Onsager's bound for 55 line charges in a round harmonic trap

55 classical line charges (or point vortices) move in a plane: 10 of kind A (charge q = 1, stiffness s = 1), 3 of kind B (charge q = 2, stiffness s = 2), 2 of kind C (charge q = 3, stiffness s = 3) and 40 of kind D (charge q = 1, stiffness s = 6). A pair at distance r has the energy −qq′ ln r, and the trap gives each particle qsρ²/2, where ρ is its distance from the centre. A charge 4 of the same sign is fixed at the centre. Enclose the lowest energy E₀.

Bounds are rounded outwards (lower ones down, upper ones up). Percentage gaps come from the printed bounds.

Onsager's idea is to smear each charge over a disc of radius a. By Newton's theorem that can only lower the repulsions, and it adds the self-energy q²(1/8 − ½ ln a). The result is a charged fluid, whose energy is convex in its density, so it can't lie below the fluid's equilibrium.

The fluid. A layer that encloses the charge y balances at ρ² = y/s, and adds (y/2)(1 − ln(y/s)) per unit charge, whose integral is y²(3/8 − ¼ ln(y/s)). Stiffer kinds lie inside, with empty gaps between them.
kind | y | ρ | energy
D | 4 to 44 | 0.816 to 2.708 | −245.96
C | 44 to 50 | 3.83 to 4.082 | −247.06
B | 50 to 56 | 5 to 5.292 | −362.15
A | 56 to 66 | 7.483 to 8.124 | −949.16
The total is −1804.33.

Smearing also raises a particle's trap energy by (1/4)qsa². The two costs are least at a² = q/s, when the disc has the fluid's density, and then total q²(3/8 − ½ ln a). The table uses the unrounded a.
kind | a | cost each | cost in all
A | 1 | 0.375 | 3.75
B | 1 | 1.5 | 4.50
C | 1 | 3.375 | 6.75
D | 0.4082 | 0.82294 | 32.92
Subtracting 47.92 gives E₀ ≥ −1852.3.

The best of 300 numerical descents gives −1852.3 ≤ E₀ ≤ −1836.2. Its particles lie at these ρ:
kind | fluid | crystal | 2a | median distance to the nearest particle of any kind
A | 7.48–8.12 | 10 at 7.75–7.76 | 2.00 | 3.79
B | 5.00–5.29 | 3 at 5.04 | 2.00 | 2.66
C | 3.83–4.08 | 2 at 3.94 | 2.00 | 1.83
D | 0.82–2.71 | 8 at 1.11–1.16, 13 at 1.61–1.83, 2 at 2.10–2.11, 17 at 2.27–2.48 | 0.82 | 0.70

Overlapping discs account for 0.2% of the gap (uncertified, from unrounded values): 64 DD pairs within 0.82, the closest at 0.66. The rest is the smeared crystal's energy above the fluid's. Relative to Σq² = 80, the gap is 20%. Other shapes, each at its best size, do no better:
smearing | lower bound | gap
hollow rings | −1856.2 | 25%
Gaussian clouds | −1853.8 | 22%
discs of one radius, 0.535 | −1859.4 | 29%